A donor in an oblate valley and a magnetic field

The masses along x, y and z are 1, 1 and 0.5. In effective atomic units H = ½(p_x + A_x)² + ½(p_y + A_y)² + p_z² − 1/r, with A = 0.1(−y, x, 0) for a field B = 0.2. Enclose E, the lowest level with L_z = m = −1 and odd parity under z → −z, in the 3D continuum.

Bounds are rounded outwards (lower ones down, upper ones up). Gaps and percentages come from the printed numbers.

Without the attraction the spectrum starts at E₀ = 0.1, the lowest Landau level.

Lowering every inverse mass to 1 and dropping the harmonic term leaves a Coulomb level with n = 3, so E ≥ −1/(2·1·3²) − 0.1 ≥ −0.15556. The kinetic energy contains ½(p_x² + p_y² + p_z²) and ½p_z². Each can take part of the charge, as a Coulomb problem in 3 and 1 dimensions with n ≥ 3 and 1. Shares in the ratio 9 : 1 give E ≥ −1/20 − 0.1 ≥ −0.15000. From above, the trial function r² e^(−λr) with nℓ = 3d has ⟨H⟩ = (5/7)λ² − (1/3)λ − 0.1 + 0.04/λ², and λ = 0.56 gives E ≤ 0.06489.

To prove E ≥ ε, show that H − ε has no negative eigenvalue. For a share t of the kinetic energy, write H − ε = [t(p² + λ²)/2 − 1/r] + W. The bracket is diagonal in the Sturmians, which are Coulomb functions with the common exponent λ and ⟨1/r⟩ = 1. Its entries are tλn − 1, with n = radial nodes + ℓ + 1, so only the first few are negative. W is a sum of squares ‖Xψ‖². Projecting each Xψ on a few Sturmians can only lower it, and leaves a finite matrix (Bazley–Fox).

Take t = 1, λ = 0.16 and ε = −0.11281, so that W = 0.005(x² + y²) + 0.5p_z² + 0.00001. Drop the last term, which is positive. Let c₁ to c₈ be ψ's coefficients on (nℓ) = 3d, 4d, 5d, 5g, 6d, 6g, 7d, 7g. The bracket is nonnegative on all others, and on these it gives
  −0.52c₁² − 0.36c₂² − 0.2c₃² − 0.2c₄² − 0.04c₅² − 0.04c₆² + 0.12c₇² + 0.12c₈².
Projected on n ≤ 5, the term in x² + y² adds
  29.30(c₁ − (√6/2)c₂ + (√21/7)c₃ − (5√14/28)c₄ − (√14/28)c₅ + (√35/28)c₆)²
  + 43.95(c₂ − (3√14/7)c₃ + (5√21/63)c₄ + (3√21/14)c₅ − 0.7476c₆ − (√21/21)c₇ + 0.2697c₈)²
  + 19.04(c₃ − (31√6/52)c₅ + (3√6/13)c₇)²
  + 22.04(c₄ − (7√10/26)c₆ + (2√55/65)c₈)²
  + 4.437(c₅ − (2/3)c₇)²
  + 14.20(c₆ − (√22/11)c₈)².
The term in p_z² adds
  0.1013(c₁ + (17√6/114)c₂ − 0.1149c₃ − 0.7033c₄ − (2√14/133)c₅ − (5√35/133)c₆)²
  + 0.1074(c₂ + (9√14/119)c₃ + (2√21/357)c₄ − (4√21/119)c₅ − 0.6089c₆)²
  + 0.07261(c₃ + (√6/27)c₄ + (√6/4)c₅ + (2√15/27)c₆)²
  + 0.04444(c₄ + (√10/10)c₆)²
  + 0.04000(c₅)²
  + 0.04000(c₆)².
The sum has the diagonal 28.9, 87.7, 144, 40.8, 88.0, 56.1, 10.3, 7.05. Eliminating c₈ down to c₁ gives the pivots 7.05, 9.32, 3.79, 7.58, 5.29, 5.65, 4.39, 1.44. With no negative pivots, E ≥ −0.11281.

Now every square is projected on n ≤ N + 1 and ℓ ≤ max ℓ + 1. The upper bound is Rayleigh–Ritz's on n ≤ N, with its own λ, and both are checked in interval arithmetic.
N | max ℓ | functions | λ | t | lower | upper | gap/binding | seconds, given λ
3 | 2 | 1 | 0.6 | 0.31 | −0.019 | 0.065 | 0.85 | 0.06
4 | 3 | 2 | 0.7 | 0.25 | −0.015 | 0.056 | 0.72 | 0.05
5 | 4 | 4 | 0.65 | 0.25 | −0.0051 | 0.018 | 0.23 | 0.06
7 | 6 | 9 | 0.65 | 0.24 | −0.0006 | 0.0062 | 0.069 | 0.07
9 | 8 | 16 | 0.65 | 0.24 | 0.00071 | 0.0030 | 0.023 | 0.06
12 | 11 | 30 | 0.8 | 0.19 | 0.00113 | 0.00173 | 0.0061 | 0.06
16 | 15 | 56 | 0.8 | 0.18 | 0.001245 | 0.001308 | 6.4e-4 | 0.07
22 | 19 | 108 | 1 | 0.14 | 0.00125553 | 0.0012622 | 6.8e-5 | 0.09
30 | 23 | 198 | 1.2 | 0.1 | 0.00125640 | 0.00125715 | 7.6e-6 | 0.1
42 | 29 | 378 | 1.5 | 0.074 | 0.001256487 | 0.001256520 | 3.3e-7 | 0.3
The binding energy obeys 0.098743480 ≤ E₀ − E ≤ 0.098743513, and relative gaps use its lower end. The earlier lower bounds fall short of the best upper one by 159% (heaviest mass), 153% (split charge) and 116% (the worked projection).

At N = 22 and ε = 0.00125553, W = 0.43|p_x − ip_y − 0.1i(x − iy)|² + 0.0007(x² + y²) + 0.93p_z² + 0.00074447. Without the term in |p_x − ip_y − 0.1i(x − iy)|², the bound is −0.012; without x² + y², the bound is −0.012; without p_z², the bound is −0.13.

Keeping only the lowest angular momenta, at N = 22 and the same λ, with t searched afresh:
max ℓ | its weight in ψ at N = 42 (uncertified) | lower | upper
2 | 0.7010 | −0.011 | 0.053
4 | 0.2225 | −0.0032 | 0.016
6 | 0.0571 | −0.0001 | 0.0056
8 | 0.0144 | 0.00088 | 0.0027
10 | 0.0037 | 0.00114 | 0.00171

The best Ritz function's moments (uncertified), with the first trial's in brackets, are ⟨1/r⟩ ≈ 0.147 (0.187), ⟨x² + y²⟩ ≈ 17.5 (25.5), ⟨z²⟩ ≈ 54.2 (19.1), ⟨p_x² + p_y²⟩ ≈ 0.230 (0.179) and ⟨p_z²⟩ ≈ 0.0459 (0.134).

Other levels, bounded the same way:
sector | level | lower | upper | level − E ≥ | ≤
m = 0, even in z | 1 | −0.378193 | −0.378181 | −0.379450 | −0.379437
m = 0, odd in z | 1 | −0.027138 | −0.027137 | −0.028395 | −0.028393
m = −1, even in z | 1 | −0.124247 | −0.124239 | −0.125504 | −0.125495

The sector's lowest level of H + gp_z² is concave in g, and its slope is the mean ⟨p_z²⟩. So the chords between lower bounds at ±g and E ≤ 0.001256520 enclose that mean.
g | lower at g | lower at −g | mean ≥ | ≤
0.3 | 0.013051775 | −0.015489899 | 0.039 | 0.056
0.03 | 0.002610595 | −0.000144954 | 0.0451 | 0.0468
0.003 | 0.001393981 | 0.001118519 | 0.04582 | 0.04601